Weighted cluster bounds for the Hubbard model on the chain of linked squares at n = 1/4

Spin-½ electrons move on an infinite one-dimensional lattice with sites A, B, C and D in each cell. Each cell's bonds, with the far end's cell offset in brackets, are of two types:
  α (in squares): A–B, A–C, B–D, C–D
  β (links): D–A(1)
Coordination numbers are 3 for A and D, and 2 for B and C.

  H = −Σ_bonds t T_ij + Σ_sites U d_i,

with T_ij = Σ_σ (c†_iσ c_jσ + h.c.), n_i = n_i↑ + n_i↓ and d_i = n_i↑ n_i↓. Here t = 1 and U = 12. There are n = 1/4 electrons per site, or 1 per cell, and e is the ground-state energy per site. How well do clusters of 2 to 8 sites, and stars, bound e from below?

Bounds are rounded outwards (lower ones down, upper ones up), and levels are rounded down unless marked “about”; a tiny safety margin can shift even round values. Unless stated otherwise, gaps and percentages come from the printed numbers.

Single bonds. Sharing each site's terms equally among its bonds writes H − μ Σ n_i, with μ = −2.5, as a sum of two-site operators h.
  α, 4 per cell (1 = A, 2 = B): h = −T_12 + 4 d_1 + 6 d_2 + (5/6) n_1 + 1.25 n_2. Its covalent and two ionic singlets form [[25/12, −√2, −√2], [−√2, 17/3, 0], [−√2, 0, 8.5]]. With N = 0 to 4 electrons the lowest levels are 0, 25/24 − (1/24)√601 ≥ 0.0201, 1.3415, 8.125 − (1/24)√1417 ≥ 6.5565 and 85/6.
  β, 1 per cell (1 = D, 2 = A): h = −T_12 + 4(d_1 + d_2) + (5/6)(n_1 + n_2). Its covalent and even ionic singlets form [[5/3, −2], [−2, 17/3]]. The levels are 0, −1/6, 11/3 − 2√2 ≥ 0.8382, 5.5 and 34/3.
A cell has ⟨Σ n_i⟩ = 1, so e ≥ [4 × (0) − 0.1667 − 2.5]/4 ≥ −0.6667.

Stars. Give each site its own terms, with μ = −1.5, and half of each of its bonds. Its neighbours then enter through a single orbital 2, with hopping ½√(Σt²).
  A and D: Σt² = 3 × 1², so h = −√0.75 T_12 + 12 d_1 + 1.5 n_1, with lowest levels 0, 0.75 − 0.25√21 ≥ −0.3957, −0.7096, 8.25 − 0.25√741 ≥ 1.4446 and 15 for N = 0 to 4.
  B and C: Σt² = 2 × 1², so h = −√0.5 T_12 + 12 d_1 + 1.5 n_1, with lowest levels 0, 0.75 − 0.25√17 ≥ −0.2808, −0.5132, 8.25 − 0.25√737 ≥ 1.4630 and 15 for N = 0 to 4.
So e ≥ [2 × (−0.7096) + 2 × (−0.5132) − 1.5]/4 = −0.9864.

Upper bounds come from trial states. Uncorrelated sites, filled at random so as to minimize just the on-site terms, have energy 0. A Hartree–Fock state (local spins up to 0.14, a net spin of 0.12 per site) gives e ≤ −0.5403. Matrix-product states of bond dimension 16 and 40 give e ≤ −0.5604 and −0.5611. A gap is the distance from a lower bound to −0.5611, relative to the energy 0.5611 gained over the uncorrelated sites.

Anderson's clusters. Averaging a ground state over the lattice's symmetries keeps its energy and gives equivalent terms equal means. The equivalent sites are A ~ D and B ~ C. So if a cluster operator h has the same total coefficient, for each type of term, as one cell of H − μ Σ n_i, then 4e − μ = ⟨h⟩, which is at least the lowest level λ of h over all sectors of particle number and Sᶻ. Each bound has its own best μ, and a cluster's means refer to a mixture of the lowest states of h with the right density. The table gives the lower bound on e when each total is shared equally, and when the shares are optimized. Sites are named by position, so B1 is site B of cell 1.
row | sites | shape | bonds | largest sector | equal weights | optimized | gap | seconds
(a) | B0 D0 A1 | path | 1α 1β | 9 | −0.7501 | −0.6404 | 14% | <0.1
(b) | B0 C0 D0 A1 | star | 2α 1β | 36 | −0.7501 | −0.6404 | 14% | <0.1
(c) | A0 B0 C0 D0 A1 | 4-ring, one dangling site | 4α 1β | 100 | −0.6232 | −0.5972 | 6.4% | <0.1
(d) | D0 A1 B1 C1 D1 A2 | 4-ring, two dangling sites | 4α 2β | 400 | −0.6628 | −0.5884 | 4.9% | 0.2
(e) | A0 B0 C0 D0 A1 B1 C1 | 4-ring, three dangling sites | 6α 1β | 1225 | −0.6147 | −0.5868 | 4.6% | 0.8
(f) | A0 B0 C0 D0 A1 B1 C1 D1 | two 4-rings | 8α 1β | 4900 | −0.6172 | −0.5864 | 4.5% | 3
With equal weights (d) and (f) each lose to some smaller cluster. Optimized, (c) with 5 sites beats every equal-weight row.

Number the sites as listed, from 1. Row (a) has bonds α 12, β 23. Its optimized weights, at μ = −2.56, round to
  h = −4 T_12 − T_23 + 12 d_2 + 12 d_3 + 24 d_1 + 4.12 n_2 + n_3 + 5.12 n_1.
With 0, 1, 2, … electrons the lowest levels are about 0.000, −0.002, 1.26, 6.79, 19.72, 38.22, 68.48. The proved minimum gives e ≥ [−0.0020 − 2.56]/4 = −0.6405. A separate certificate, not shown, has less rounded coefficients, and its own minimum over all particle numbers gives −0.6404.

Row (c) has bonds α 12 13 24 34, β 45. Its optimized weights, at μ = −1.78, round to
  h = −1.58(T_12 + T_13)/2 − 2.42(T_24 + T_34)/2 − T_45 + 5.95 d_1 + 13.57 d_4 + 4.48 d_5 + 24(d_2 + d_3)/2 + 0.82 n_1 + 2.19 n_4 + 0.55 n_5 + 3.56(n_2 + n_3)/2.
The levels are about 0.00, −0.608, −0.610, 0.30, 2.54, 5.54, 10.95, 17.99, 30.97, 45.40, 62.24. The proved minimum gives e ≥ [−0.6105 − 1.78]/4 ≥ −0.5977. A separate certificate with less rounded coefficients gives −0.5972.

Row (d) has bonds α 23 24 35 45, β 12 56. Its optimized weights, at μ = −1.92, round to
  h = −4(T_23 + T_24 + T_35 + T_45)/4 − (T_12 + T_56)/2 + 4.72(d_1 + d_6)/2 + 19.28(d_2 + d_5)/2 + 24(d_3 + d_4)/2 + 0.64(n_1 + n_6)/2 + 3.2(n_2 + n_5)/2 + 3.84(n_3 + n_4)/2.
The levels are about 0.00, −0.433, −0.434, −0.06, 0.81, 2.99, 5.53, 8.67, 11.94, 22.71, 34.14, 48.37, 63.36. The proved minimum gives e ≥ [−0.4342 − 1.92]/4 ≥ −0.5886. A separate certificate with less rounded coefficients gives −0.5884.

Row (f) has bonds α 12 13 24 34 56 57 68 78, β 45. In its certificate, at μ = −1.59, h is the sum over rows of the coefficient times the average of the operators.
operators | equal share | mean at equal shares (uncertified) | optimized coefficient, rounded
T_ij on α bonds, total −4:
  T_12, T_13, T_68, T_78 | 1/2 | 0.36 | −0.94
  T_24, T_34, T_56, T_57 | 1/2 | 0.54 | −3.06
d_i on A and D, total 24:
  d_1, d_8 | 1/2 | 0.0002 | 2.62
  d_4, d_5 | 1/2 | 0.01 | 21.38
n_i on A and D, total 3.18:
  n_1, n_8 | 1/2 | 0.17 | 0.21
  n_4, n_5 | 1/2 | 0.43 | 2.97
The terms that leave no choice add −T_45 + 24(d_2 + d_3 + d_6 + d_7)/4 + 3.18(n_2 + n_3 + n_6 + n_7)/4.
The levels are about 0.00, −0.53, −0.756, −0.741, −0.54, 0.15, 1.07, 2.50, 3.95, 5.60, 8.06, 14.65, 21.22, 28.37, 35.58, 47.37, 60.72. The proved minimum gives e ≥ [−0.7556 − 1.59]/4 = −0.5864. Equal weights let ⟨n_4⟩ exceed ⟨n_1⟩ by 0.26, and the optimum brings both to about 0.30.

Reweighting (f) gains 0.0308, or 55% of its gap at equal weights. By the unrounded bounds of separate runs, reweighting only n_i gives 77% of that gain, only T_ij gives 50% and only d_i gives 31%. Reweighting all but n_i gives 58%, all but T_ij gives 86% and all but d_i gives 86%.

The gap 0.0253 of (f) splits among the terms of H by the difference of their uncertified means:
term | coefficient per site | mean in the bound | in the best trial state | part of the gap
T_ij on α bonds | −1 | 0.4654 | 0.4577 | 0.008
T_ij on β bonds | −0.25 | 0.5365 | 0.4595 | 0.019
d_i on A and D | 6 | 0.0016 | 0.0014 | −0.001
d_i on B and C | 6 | 0.0006 | 0.0005 | −0.001

Result: −0.5864 ≤ e ≤ −0.5611, a gap of 4.5%. The lower bound comes from row (f), as worked above. The best mean-field energy found, −0.5403, is too high by 0.0208 to 0.0461.